Certified bond orders and spin correlations of a tetrahedron in the attractive Hubbard model

The four sites have one orbital each, and the six bonds are 1–2–3–4, 1–3, 1–4 and 2–4. The Hamiltonian is H = −t Σ hᵢⱼ + U Σ nᵢ↑nᵢ↓, where hᵢⱼ = Σσ (c†ᵢσ cⱼσ + h.c.) hops along a bond. Here t = 1 and U = −4, so energies are in units of t.

Consider the lowest state of this finite lattice model with three electrons and total spin S = Sᶻ = 1/2, or the equal mixture if there are several. We bound its expectation values of three local operators X, such as h₁₂, n₁↑n₁↓ and S₁·S₂. A bond's order is ⟨hᵢⱼ⟩/2.

Bounds are rounded outwards (lower ones down, upper ones up). Ratios and percentages come from the printed numbers.

The one-electron levels are −3 and 1 (three times), so three free electrons leave an open shell, with one in the three orbitals at 1. A numerical eigenvector of spin 1/2 over 24 determinants shows that the lowest doublet has ⟨H⟩ ≤ −7.6857, against −7.4305 for the best determinant found, a correlation energy of 0.2552. So that doublet's ⟨X⟩ lies between the least and greatest values over all moments that obey its ceiling on ⟨H⟩, make ⟨A†B⟩ a positive semidefinite matrix, and have ⟨A†Z⟩ = 0 for Z = Σnᵢ − 3 and the total Sᶻ − 1/2 and S⁺. Operators that lead to an impossible sector are set to annihilate the state. They are also invariant under the 24 permutations of the sites that preserve H. A and B run over 1, cᵢσ, nᵢ, nᵢ↑nᵢ↓, cᵢ↑cᵢ↓ and the spins Sᵢ and the families below, together with adjoints, spin-rotated images and i ↔ j.

level | added | moments | ⟨H⟩ ≥ | room under the ceiling | room/correlation energy | seconds for all X
1 | nᵢ↓cᵢ↑ on the 4 sites | 17 | −7.8285 | 0.1428 | 56% | 0.2
2 | c†ⱼ↓cᵢ↑cᵢ↓ on the 6 bonds | 28 | −7.7552 | 0.0695 | 27% | 0.3
3 | nᵢcⱼ↑ on the 6 bonds; c†c and cc on all 6 pairs (the D, Q and G conditions) | 39 | −7.6859 | 0.0002 | 0.078% | 0.6
4 | stationarity conditions, ⟨[H, A†B]⟩ = 0, true of any eigenstate, for A and B of the form cᵢ↑ or nᵢ↓cᵢ↑ | 39 | −7.6859 | 0.0002 | 0.078% | 0.5

Each end of each interval on ⟨X⟩ has its own verified certificate.

X | level 1 | level 2 | level 3 | level 4 | symmetry-averaged trial state
h₁₂ | [0.649, 0.798] | [0.675, 0.785] | [0.7381, 0.7432] | [0.7405, 0.7419] | 0.7407
n₁↑n₁↓ | [0.181, 0.237] | [0.186, 0.227] | [0.2016, 0.2036] | [0.2021, 0.2027] | 0.2026
S₁·S₂ | [−0.035, −0.006] | [−0.032, −0.011] | [−0.0242, −0.0232] | [−0.0240, −0.0236] | −0.0237

A worse trial state raises the ceiling. At level 3 the interval for h₁₂ then grows like this:

ceiling raised by | room | interval | width/√room
0 | 0.0002 | [0.7381, 0.7432] | 0.36
0.0001 | 0.0003 | [0.7373, 0.7440] | 0.39
0.0004 | 0.0006 | [0.7356, 0.7456] | 0.41
0.002 | 0.0022 | [0.7306, 0.7502] | 0.42

From the first row to the third, the width goes as the room to the power 0.61.